Glauber dynamics of the Ising ferromagnet in a field on the dice lattice

Every site of the dice lattice (each hub site has 6 neighbours; each rim site has 3 neighbours) has a spin + or −. A configuration's weight has a factor 5/3 per bond with equal spins and 5 per +. At rate 1 each site is redrawn given the rest. Bound the generator's least nonzero decay rate Δ, for all large periodic systems whose sides are multiples of 6 cells.

All bounds and ranges are rounded outwards (lower limits down, upper ones up). The percentage width comes from the printed bounds.

Dobrushin's bound. A one-site difference between two coupled copies heals at rate 1. It spreads to a neighbour no faster than its influence, the total variation by which it changes that neighbour's law. So Δ ≥ 1 − Σ influence. Throughout, outside neighbours are treated as independent, even if shared or adjacent, which only adds cases. A site's law, as one neighbour (the partner) changes, with one row for each value of its odds:
other neighbours | odds +:− without the partner | P(+) if the partner is +, − | influence (decimals rounded up)
hub site:
+++++ | 15625:243 | 78125/78854, 3125/3206 | 0.0161
++++− | 625:27 | 3125/3206, 125/134 | 0.0419
+++−− | 25:3 | 125/134, 5/6 | 20/201
++−−− | 3:1 | 5/6, 9/14 | 4/21
+−−−− | 27:25 | 9/14, 81/206 | 180/721
−−−−− | 243:625 | 81/206, 729/3854 | 0.2041
rim site:
++ | 125:9 | 625/652, 25/28 | 75/1141
+− | 5:1 | 25/28, 3/4 | 1/7
−− | 9:5 | 3/4, 27/52 | 3/13
Here weighting hub and rim sites 4:3 multiplies each term by the neighbour's weight over the site's, and 1 − max((9/2)·3/13, 4·180/721) is −1/26, so it fails.

Pairs. Minus the generator is a sum H of projectors hₓ = 1 − (conditional average over site x), which commute unless adjacent, so H² ≥ H + Σ{h,h′} over bonds. Also {h,h′} ≥ −c(th + h′/t) for any t > 0, with c the two sites' maximal correlation given the rest. The largest distinct values:
their odds without each other | joint weights | c²
3:1, 5:1 | [[75,9], [15,5]] | 240²/(84·20·90·14) = 4/147
3:1, 9:5 | [[135,45], [27,25]] | 2160²/(180·52·162·70) = 4/91
27:25, 5:1 | [[675,81], [375,125]] | 54000²/(756·500·1050·206) = 0.03566
27:25, 9:5 | [[243,81], [135,125]] | 19440²/(324·260·378·206) = 0.05761
243:625, 5:1 | [[6075,729], [9375,3125]] | 0.02915
243:625, 9:5 | [[2187,729], [3375,3125]] | 0.04709
So c ≤ 0.2401. Then weighting hub and rim sites 7:5 multiplies each term by the neighbour's weight over the site's, and 1 − max((30/7)·0.2401, (21/5)·0.2401) is about −0.029, so it fails.

The coefficient of h may depend on the other sites, which h leaves alone. An exact check shows {h,h′} + ah + a′h′ ≥ 0 with these a, listed by the site's odds without its partner, for partner +, −:
hub site: 15625:243 → 0.1, −0.07; 625:27 → 0.13, −0.08; 25:3 → 0.18, −0.07; 3:1 → 0.26, −0.04; 27:25 → 0.37, 0.02; 243:625 → 0.45, 0.1
rim site: 125:9 → 0.19, 0; 5:1 → 0.28, 0.04; 9:5 → 0.49, 0.19
Over its bonds, a site's a add up, for example, to 6·0.1 = 0.6 amid ++++++ (hub); −0.07 + 5·0.13 = 0.58 amid +++++− (hub); −2·0.08 + 4·0.18 = 0.56 amid ++++−− (hub); −3·0.07 + 3·0.26 = 0.57 amid +++−−− (hub); −4·0.04 + 2·0.37 = 0.58 amid ++−−−− (hub); 0 + 2·0.28 = 0.56 amid ++− (rim); 2·0.04 + 0.49 = 0.57 amid +−− (rim); 3·0.19 = 0.57 amid −−− (rim). The largest possible sum is 0.6, so Δ ≥ 0.4.

Clusters. A semidefinite program shares the products in H² among the bonds and the connected sets of k sites, so that each set's Σb{h,h′} + Σah is ≥ 0 for every boundary. Then Δ ≥ 1 − Σa, summed over the sets that contain a site.
k | shapes | boundary cases | Δ ≥ (each a constant) | Δ ≥ (each a depends on the neighbours) | unknowns in the latter | seconds
2 | 1 | 18 | fails (≈ −0.018) | 0.456 | 18 | 0.03
3 | 2 | 90 | 0.0974 | 0.573 | 61 | 0.1
4 | 4 | 339 | 0.198 | 0.676 | 136 | 2
Without the positive products of non-neighbours, k = 4 gives 0.525.

Upper bound. Δ ≤ ⟨H²⟩/⟨H⟩ for any test function. Take Σεₓuₓ, with u = 1, −1 on +, − and ε of one sign, of size 2:1 on hub and rim sites. With dₓ = hₓuₓ, the ratio is 1 + 2Σ_bonds Re(ε*ε′)⟨dd′⟩/Σ_sites |ε|²⟨d²⟩. Each average lies between its extremes over all boundary conditions of a surrounding patch:
patch | ⟨d²⟩ hub | ⟨d²⟩ rim | ⟨dd′⟩ | Δ ≤
9 sites (0.03 s) | 0.055 to 0.185 | 0.166 to 0.309 | −0.0269 to −0.0037 | 0.935
14 sites (0.04 s) | 0.0557 to 0.0913 | 0.167 to 0.213 | −0.0102 to −0.0037 | 0.888
20 sites (0.5 s) | 0.0558 to 0.0633 | 0.168 to 0.177 | −0.00544 to −0.00381 | 0.850
Per cell, the last is 1 + (−24·0.00381)/(4·0.0633 + 2·0.177). So 0.676 ≤ Δ ≤ 0.850, a width of 20% of the upper bound.